The transverse-field Ising model on a rectified pentagonal prism, at Γ = 3

With Pauli matrices on 15 sites, H = C − Γ Σ Xᵢ and C = Σ J ZᵢZⱼ over 30 bonds:
J = 1 on the path 1–2–…–15, 1–3, 1–7, 1–15, 2–5, 2–6, 3–12, 4–10, 4–12, 5–10, 6–8, 7–15, 8–14, 9–11, 9–14, 11–13, 13–15
Bound the lowest energy E₀.

Bounds are rounded outwards (lower ones down, upper ones up), and the values g(b) are rounded down before they are summed. Errors come from the printed bounds.

C is least, −10, in 1942 configurations, such as {1,4,6,9,13} down, which frustrates 2–3, 2–5, 3–12, 5–10, 7–8, 7–15, 8–14, 10–11, 11–12, 14–15. So −10 − 15×3 = −55 ≤ E₀ ≤ −45, the energy with every X = 1. Give each site half of its bonds' energy, of size at most ½Σ|J|. Xᵢ anticommutes with that, so E₀ ≥ −15×√(3² + 2²) ≥ −54.084. That ignores frustration. Sharing out only 0.55C, and bounding the rest by C's minimum, E₀ ≥ −0.45×10 − 15×√(3² + 1.1²) ≥ −52.430.

No off-diagonal element is positive, so E₀ ≥ min Hψ/ψ over configurations, for any ψ > 0 (Barta). Take ψ = r^(C/2) with r = 0.87. If flipping site i raises C by 2bᵢ, then Hψ/ψ = Σ g(bᵢ) with g(b) = −b/2 − 3×0.87ᵇ, which is at least −3.719 at b = 4, −3.271 at 2, −3 at 0, −2.964 at −2, −3.237 at −4. The worst configuration at each value of C:
C | configurations | down spins of the worst | Hψ/ψ
−10 | 1942 | {1,4,6,9,13} | 5g(4) + 10g(0) ≥ −48.595
−6 | 6000 | {1,2,4,8,11} | 3g(4) + 3g(2) + 6g(0) + 3g(−2) ≥ −47.862
−2 | 9050 | {1,4,6,9} | 4g(4) + 6g(0) + 4g(−2) + g(−4) ≥ −47.969
2 | 8560 | {1,2,4,8} | 2g(4) + 3g(2) + 3g(0) + 5g(−2) + 2g(−4) ≥ −47.545
6 | 4780 | {1,4,6} | 3g(4) + 4g(0) + 4g(−2) + 4g(−4) ≥ −47.961
10 | 1744 | {1,2,4} | g(4) + 3g(2) + g(0) + 5g(−2) + 5g(−4) ≥ −47.537
14 | 580 | {2,4} | 2g(4) + 2g(0) + 4g(−2) + 7g(−4) ≥ −47.953
18 | 80 | {1,2} | 2g(2) + g(0) + 4g(−2) + 8g(−4) ≥ −47.294
22 | 30 | {1} | g(4) + 4g(−2) + 10g(−4) ≥ −47.945
30 | 2 | {} | 15g(−4) ≥ −48.555
So Barta's bound is E₀ ≥ −48.595.

The eigenvector certifies −47.16091 ≤ E₀ ≤ −47.16090. It has mean X ≈ 0.96, and weight ≈ 0.21 on the 1942 minima of C. Optimized Barta and Rayleigh bounds, with sizes counted after symmetry, and errors from that upper end relative to the 2.1609 that it gains below −45:
  log ψ ∝ C (1 parameter): −48.589 (66%) and −47.144 (0.78%)
  a weight per bond (2 parameters): −48.589 (66%) and −47.144 (0.78%)
  + ZᵢZⱼ at distance 2 (7 parameters, 0.1 s): −47.348 (8.7%) and −47.16057 (0.015%)
  + all ZᵢZⱼ (10 parameters, 0.1 s): −47.314 (7.1%) and −47.16072 (<0.01%)
  + any function of each bᵢ (14 parameters, 0.2 s): −47.195 (1.6%) and −47.16088 (<0.01%)
Minimizing ⟨H⟩ subject only to ⟨O†O⟩ ≥ 0 needs no enumeration. It gives −47.231 (3.2%; 32 moments) with O spanned by 1 and single Paulis, −47.231 (3.2%; 76 moments) with bond ZZ too and −47.1627 (0.083%; 562 moments, 2 s) with all bond strings.

The two simple lower bounds at other fields, each retuned, with wC shared out among the sites and the rest bounded by C's minimum:
Γ | w | anticommutation ≥ | r | Barta ≥ | E₀ ≤
0.25 | 0.05 | −13.54 | 0.55 | −12.62 | −11.96
1 | 0.2 | −24.16 | 0.735 | −21.46 | −19.90
10 | 1 | −152.98 | 0.9537 | −151.37 | −150.71